Foreseeing from small pieces where a 2-RDM bound needs help: the π electrons of cyclopentadienone with its C5–H9 bond stretched to 1.20 Å

Cyclopentadienone (C₅H₄O, SMILES O=C1C=CC=C1, with its heavy atoms numbered from the left), with its C5–H9 bond stretched from 1.08 to 1.20 Å. Bond lengths in Å: C3–C4, C5–C6 1.33. We keep 6 electrons in 6 localized RHF/6-31G orbitals, and freeze the other 36. Filled in the mean field: 1 = π(O–C2), 2 = π(C3–C4), 3 = π(C5–C6). Empty: 4 = π*(C3–C4), 5 = π*(C5–C6), 6 = π*(O–C2).

H = Σ h_pq E_pq + ½ Σ (pq|rs)(E_pq E_rs − δ_qr E_ps), where E_pq = a_p†a_q + b_p†b_q, and a and b annihilate up and down electrons. Our bounds are for this finite model, defined by these rounded integrals, with h_pq = h_qp, (pq|rs) = (qp|rs) = (rs|pq) and all others zero. Repulsion integrals under 10 were replaced by their mean field. All energies are in millihartree.
h11 = −1929, h22 = −1760, h33 = −1761, h44 = −1449, h55 = −1449, h66 = −1599, h12 = −56, h13 = −56, h14 = 8, h15 = −8, h16 = 70, h23 = −77, h24 = −22, h25 = −7, h26 = 25, h34 = 7, h35 = 22, h36 = 25, h45 = 102, h46 = 78, h56 = −77
(11|11) = 559, (11|22) = 211, (11|33) = 211, (11|44) = 212, (11|55) = 212, (11|66) = 517, (22|22) = 442, (22|33) = 238, (22|44) = 456, (22|55) = 242, (22|66) = 248, (33|33) = 442, (33|44) = 242, (33|55) = 456, (33|66) = 248, (44|44) = 495, (44|55) = 249, (44|66) = 246, (55|55) = 496, (55|66) = 246, (66|66) = 557
(16|16) = 157, (24|24) = 135, (26|26) = 12, (35|35) = 135, (36|36) = 12
(11|12) = 13, (11|13) = 13, (11|14) = −42, (11|15) = 42, (11|16) = 91, (11|24) = 31, (11|26) = −34, (11|35) = −31, (11|36) = −34, (11|45) = −13, (11|46) = −17, (11|56) = 17, (22|14) = 26, (22|16) = −40, (22|25) = −29, (22|26) = 29, (22|34) = −27, (22|35) = 20, (22|46) = 13, (33|15) = −26, (33|16) = −40, (33|24) = −20, (33|25) = 27, (33|34) = 29, (33|36) = 30, (33|56) = −13, (44|14) = 29, (44|16) = −36, (44|25) = −31, (44|26) = 33, (44|34) = −30, (44|35) = 27, (44|45) = 10, (44|46) = 13, (55|15) = −29, (55|16) = −36, (55|24) = −27, (55|25) = 30, (55|34) = 31, (55|35) = 10, (55|36) = 33, (55|45) = 10, (55|56) = −13, (66|12) = 22, (66|13) = 22, (66|14) = −31, (66|15) = 31, (66|24) = 40, (66|26) = −40, (66|35) = −40, (66|36) = −40, (66|45) = −14
(12|16) = −13, (12|24) = 17, (13|16) = −13, (13|35) = −17, (14|16) = −20, (15|16) = 20, (16|46) = −19, (16|56) = 19, (23|24) = −18, (23|35) = 18, (24|35) = −16, (24|36) = −11, (24|45) = −22, (24|46) = 20, (26|35) = 11, (35|45) = 22, (35|56) = 20

We want to raise a lower bound on the energy E of the lowest singlet. In a large molecule, trying every condition would be too slow. Can small pieces of it, as in the method of increments, tell us which to add? The variational 2-RDM (two-electron reduced density matrix) lower bound, or bootstrap, is a semidefinite program. Its unknowns are the one- and two-body moments (expectation values), and it minimizes ⟨H⟩ under conditions that the true state meets. The moments that it finds, the minimizer, need not be those of any state. They can be taken real, and averaged over spin rotations. We start with the sum rules ⟨N⟩ = 6, ⟨E_pq N⟩ = 6⟨E_pq⟩ and ⟨S²⟩ = 0, and with ⟨O†O⟩ ≥ 0 for every O that removes two electrons (the P condition), adds two (Q) or moves one (G). At each step we try several further conditions, and keep the cheapest that gains at least nine tenths as much as the best.

For orbital 1, say, α1 = a1†a1, β1 = b1†b1, α1′ = 1 − α1, n1 = E11, m1 = 2 − n1, S1 is its spin, and d1 projects on double occupation. A configuration lists the number of electrons in each orbital. The upper bound comes from a trial state, here the lowest singlet eigenvector, at −6906.806. Its main configurations, with their weights rounded down, are 222000 87.3%, 202200 3.6%, 220020 3.6%, 022002 3.2%, 022101 0.29%, 022011 0.29%. Numbers are computed in floating point unless they are called proved. Proved bounds are rounded outwards. Unproved energies and gains can be off by 1 in their last digit, as we round them so that they add up. Working uses the printed numbers, an expectation value given without working uses the unrounded moments, and a 0 may be a small number rounded.

We group each empty orbital with the filled one with which it has the largest exchange integral (pq|pq), which gives {1,6}, {2,4} and {3,5}. A piece is a few of these groups, with the other orbitals frozen at their mean-field occupations. P, Q and G are exact for two electrons or two holes, so the error starts with pairs of groups. We compare them with the lowest singlet of each such piece that has two to four empty orbitals.
piece | filled orbitals | largest integral that excites both | gap
{1,2,4,6} | π(O–C2) and π(C3–C4) | none | 0.245
{1,3,5,6} | π(O–C2) and π(C5–C6) | none | 0.253
{2,3,4,5} | π(C3–C4) and π(C5–C6) | (24|35) = −16 | 0.249
If these errors simply added, the whole bound's would be 0.747.

Step 1. P, Q and G give −6911.167, which leaves a gap of 4.361. We show a few of the moments, rounded, in units of 10⁻⁴. We mostly pick ones that differ a lot from the trial state's, or that a test below depends on.
moment | meaning | trial state | minimizer
m1n5 | holes in π(O–C2) times electrons in π*(C5–C6) | 133 | 364
m1n6 | holes in π(O–C2) times electrons in π*(O–C2) | 1541 | 1663
m2n5 | holes in π(C3–C4) times electrons in π*(C5–C6) | 125 | 429
m3n4 | holes in π(C5–C6) times electrons in π*(C3–C4) | 124 | 430
n4n5 | electrons in π*(C3–C4) times electrons in π*(C5–C6) | 102 | 414
E64 | an electron from π*(C3–C4) to π*(O–C2) | −263 | −355
E65 | an electron from π*(C5–C6) to π*(O–C2) | 262 | 353
Against the trial state, the minimizer changes the terms of H that move no electrons by +13.55. Among the others, it saves most on moving an electron from π*(C3–C4) to π*(O–C2) (−1.66), then an electron from π*(C5–C6) to π*(O–C2) (−1.62), then an electron from π*(C3–C4) to π*(C5–C6) (−1.62).
With K = n4 + n5 + n6 electrons excited, ⟨K(K − 1)⟩/⟨K⟩ would be 1 for double excitations alone. It is 1.13 in the trial state and 1.53 in the minimizer, whose excitations come in larger bunches.

To find the numbered tests, we scan thousands of simple inequalities at the minimizer, and pick a few that it breaks, favouring short ones with a large estimated gain.

Erdahl's T1 condition is ⟨O†O + OO†⟩ ≥ 0 for any sum O of products of three annihilators. The three-body terms cancel.
(1) This tests the amplitude for moving an electron from π*(C3–C4) to π*(C5–C6) with the T1 operators u = a1a4a6 and v = a1a5a6, writing (u,v) for ⟨u†v + vu†⟩.
(u,u) = ⟨α1α4α6 + α1′α4′α6′⟩ = ⟨½ m1 − ¼ m1n4 − ¼ m1n6 + ¼ n4n6 + ⅓ S1·S4 + ⅓ S1·S6 + ⅓ S4·S6⟩ = ½(938) − ¼(363) − ¼(1663) + ¼(300) + ⅓(−9) + ⅓(−9) + ⅓(−40) ≈ 18.2
(v,v) = ⟨α1α5α6 + α1′α5′α6′⟩ = ⟨½ m1 − ¼ m1n5 − ¼ m1n6 + ¼ n5n6 + ⅓ S1·S5 + ⅓ S1·S6 + ⅓ S5·S6⟩ = ½(938) − ¼(364) − ¼(1663) + ¼(300) + ⅓(−9) + ⅓(−9) + ⅓(−40) ≈ 17.9
(u,v) = ⟨−a5†a4α1′ + a5†a4α6⟩ = ⟨−⅙ E54m1 + ⅙ E54n6 − ⅙ E51E14 − ⅙ E64E56⟩ = −⅙(−14) + ⅙(86) − ⅙(−106) − ⅙(−176) ≈ 64
For O = u − v, (O,O) = 18.2 + 17.9 − 2(64) ≈ −92, which is impossible. The trial state gives 2.1.

T2 is like T1, but for products of a creator followed by two annihilators. Braces limit O to some orbitals. Doublet or quartet limits O to that spin. We can ask that a few orbitals have a positive reduced density matrix, with only the electron numbers and spins that the other orbitals can complete. Its higher moments are new unknowns, shared with any other condition on those orbitals.
A condition's cost is its number of Lagrange multipliers: one for an equation or inequality, and r(r + 1)/2 for each spin block with r rows, which makes 2034 for P, Q and G. Its gain is the rise in the bound when we add it and solve again. Its gain in its piece is defined in the same way, for the piece made of its own orbitals, with the conditions kept so far that lie there.
condition | cost | gain in its piece | gain
T1 on {1,3,5,6} | 220 | 0.249 | 0.152
quartet T2 on {1,2,4,6} | 300 | 0.240 | 0.166
quartet T2 on {1,3,5,6} | 300 | 0.249 | 0.159
quartet T2 on {2,3,4,5} | 300 | 0.216 | 0.771
density matrix of {1,2,4,6} | 860 | 0.245 | 0.633
density matrix of {2,3,4,5} | 860 | 0.249 | 1.396
We keep the density matrix of {2,3,4,5}, and the gap falls to 2.965.

Step 2.
moment | meaning | trial state | minimizer
m1m3 | holes in π(O–C2) times holes in π(C5–C6) | 66 | 232
m2n6 | holes in π(C3–C4) times electrons in π*(O–C2) | 94 | 281
m3n6 | holes in π(C5–C6) times electrons in π*(O–C2) | 93 | 285
E64 | an electron from π*(C3–C4) to π*(O–C2) | −263 | −322
E61² | a pair from π(O–C2) to π*(O–C2) | −3639 | −3714
⟨K(K − 1)⟩/⟨K⟩ is 1.38, against 1.13 in the trial state.

The negative eigenvalues of the whole T1 matrix, over spin orbitals, add up to −2078 in those units, with most weight on products of the orbitals 124 (9%), 135 (9%), 356 (9%) and 246 (8%). Those of T2 add up to −7240, led by 1†24 (3%), 1†35 (3%), 6†24 (3%) and 6†35 (3%).

(2) This tests the amplitude for moving an electron from π*(C3–C4) to π*(O–C2) with the T1 operators u = a1a2a6, v = a1a2a4 and w = a3a5a6.
(u,u) = ⟨α1α2α6 + α1′α2′α6′⟩ = ⟨½ n6 + ¼ m1m2 − ¼ m1n6 − ¼ m2n6 + ⅓ S1·S2 + ⅓ S1·S6 + ⅓ S2·S6⟩ = 14
(v,v) = ⟨α1α2α4 + α1′α2′α4′⟩ = ⟨½ n4 + ¼ m1m2 − ¼ m1n4 − ¼ m2n4 + ⅓ S1·S2 + ⅓ S1·S4 + ⅓ S2·S4⟩ = 25
(w,w) = ⟨α3α5α6 + α3′α5′α6′⟩ = ⟨½ m3 − ¼ m3n5 − ¼ m3n6 + ¼ n5n6 + ⅓ S3·S5 + ⅓ S3·S6 + ⅓ S5·S6⟩ = 25
(u,v) = ⟨a6†a4 − a6†a4α1′ − a6†a4α2′⟩ = ⟨½ E64 − ⅙ E64m1 − ⅙ E64m2 − ⅙ E61E14 − ⅙ E62E24⟩ = −33
(u,w) = ⟨a3†a5†a2a1⟩ = ⟨⅙ E31E52 − ⅙ E51E32⟩ = −19
(v,w) = 0
For O = 3u + 2v + w, (O,O) = 9(14) + 4(25) + 25 + 12(−33) + 6(−19) + 4(0) = −259, which is impossible. The trial state gives 66.

T2′ extends T2 by letting each of its two squares add its own single annihilators, on any of the same orbitals, to O.
condition | cost | gain in its piece | gain
T1 on {2,3,4,5} | 220 | 0.000 | 0.000
quartet T2 on {1,2,4,6} | 300 | 0.240 | 0.188
quartet T2 on {2,3,4,5} | 300 | 0.000 | 0.000
density matrix of {1,2,4,6} | 860 | 0.245 | 0.643
density matrix of {1,3,5,6} | 860 | 0.253 | 0.624
T2′ on {1,3,5,6} | 2928 | 0.253 | 0.358
T2′ on {2,3,4,5} | 2928 | 0.000 | 0.000
The last addition has cut the gain of quartet T2 on {2,3,4,5} from 0.771 to 0.000. We keep the density matrix of {1,2,4,6}, and the gap falls to 2.322.

Step 3.
moment | meaning | trial state | minimizer
m1m3 | holes in π(O–C2) times holes in π(C5–C6) | 66 | 253
m1n5 | holes in π(O–C2) times electrons in π*(C5–C6) | 133 | 335
m3n6 | holes in π(C5–C6) times electrons in π*(O–C2) | 93 | 304
E64 | an electron from π*(C3–C4) to π*(O–C2) | −263 | −305
E61² | a pair from π(O–C2) to π*(O–C2) | −3639 | −3691
⟨K(K − 1)⟩/⟨K⟩ is 1.32, against 1.13 in the trial state.

(3) This tests the amplitude for moving an electron from π*(C5–C6) to π*(O–C2) with the T1 operators u = a1b3a6, v = a1b3a5 and w = a1a6b6.
(u,u) = ⟨α1β3α6 + α1′β3′α6′⟩ = ⟨½ n6 + ¼ m1m3 − ¼ m1n6 − ¼ m3n6 − ⅓ S1·S3 + ⅓ S1·S6 − ⅓ S3·S6⟩ = 19
(v,v) = ⟨α1β3α5 + α1′β3′α5′⟩ = ⟨½ n5 + ¼ m1m3 − ¼ m1n5 − ¼ m3n5 − ⅓ S1·S3 + ⅓ S1·S5 − ⅓ S3·S5⟩ = 27
(w,w) = ⟨α1α6β6 + α1′α6′β6′⟩ = ⟨½ m1 + d6 − ½ m1n6⟩ = 19
(u,v) = ⟨a6†a5 − a6†a5α1′ − a6†a5β3′⟩ = ⟨½ E65 − ⅙ E65m1 − ⅓ E65m3 − ⅙ E61E15 + ⅙ E63E35⟩ = 36
(u,w) = ⟨b6†b3α1′ − b6†b3α6⟩ = ⟨−½ E63n6 + ⅓ E63m1 − ⅙ E61E13⟩ = −23
(v,w) = ⟨−a6†b6†b3a5⟩ = ⟨−½ E63E65⟩ = −4
For O = 4u − 3v + 2w, (O,O) = 16(19) + 9(27) + 4(19) − 24(36) + 16(−23) − 12(−4) = −561, which is impossible. The trial state gives 172.

condition | cost | gain in its piece | gain
T1 on {1,3,5,6} | 220 | 0.249 | 0.442
T1 on {2,3,4,5} | 220 | 0.000 | 0.000
quartet T2 on {1,2,4,6} | 300 | 0.000 | 0.000
density matrix of {1,3,5,6} | 860 | 0.253 | 0.751
T2′ on {1,2,4,6} | 2928 | 0.000 | 0.000
T2′ on {1,3,5,6} | 2928 | 0.253 | 0.496
The last addition has raised the gain of the density matrix of {1,3,5,6} from 0.624 to 0.751. We keep the density matrix of {1,3,5,6}, and the gap falls to 1.571.

In one more step we solve with 6 conditions, but find none that narrows the gap, so we stop.

At two of the three steps, a condition with the largest gain in its piece also gained most in the whole. But at two of those steps it shared that largest gain with one that did worse in the whole. These three additions cost 2580. Leaving out each addition in turn would lose 1.198, 0.770 and 0.751. For comparison, P, Q and G would leave 0.987 with all of T1 at a cost of 2695, or 0.124 with all of T2′ at a cost of 30201.

For the conditions that we kept, the Lagrange multipliers write H as a constant plus terms with nonnegative expectation values (a sum-of-squares certificate, too long to print). Rounding them and the trial state, checking in exact arithmetic and rounding the result outwards proves −6908.378 ≤ E ≤ −6906.806.
Evaluating the certificate in the trial state shows where the remaining gap is, rounded so as to add up: 0.073 in P, 0.131 in Q, 0.764 in G, 0.174 in the density matrix of {2,3,4,5}, 0.214 in the density matrix of {1,2,4,6} and 0.215 in the density matrix of {1,3,5,6}.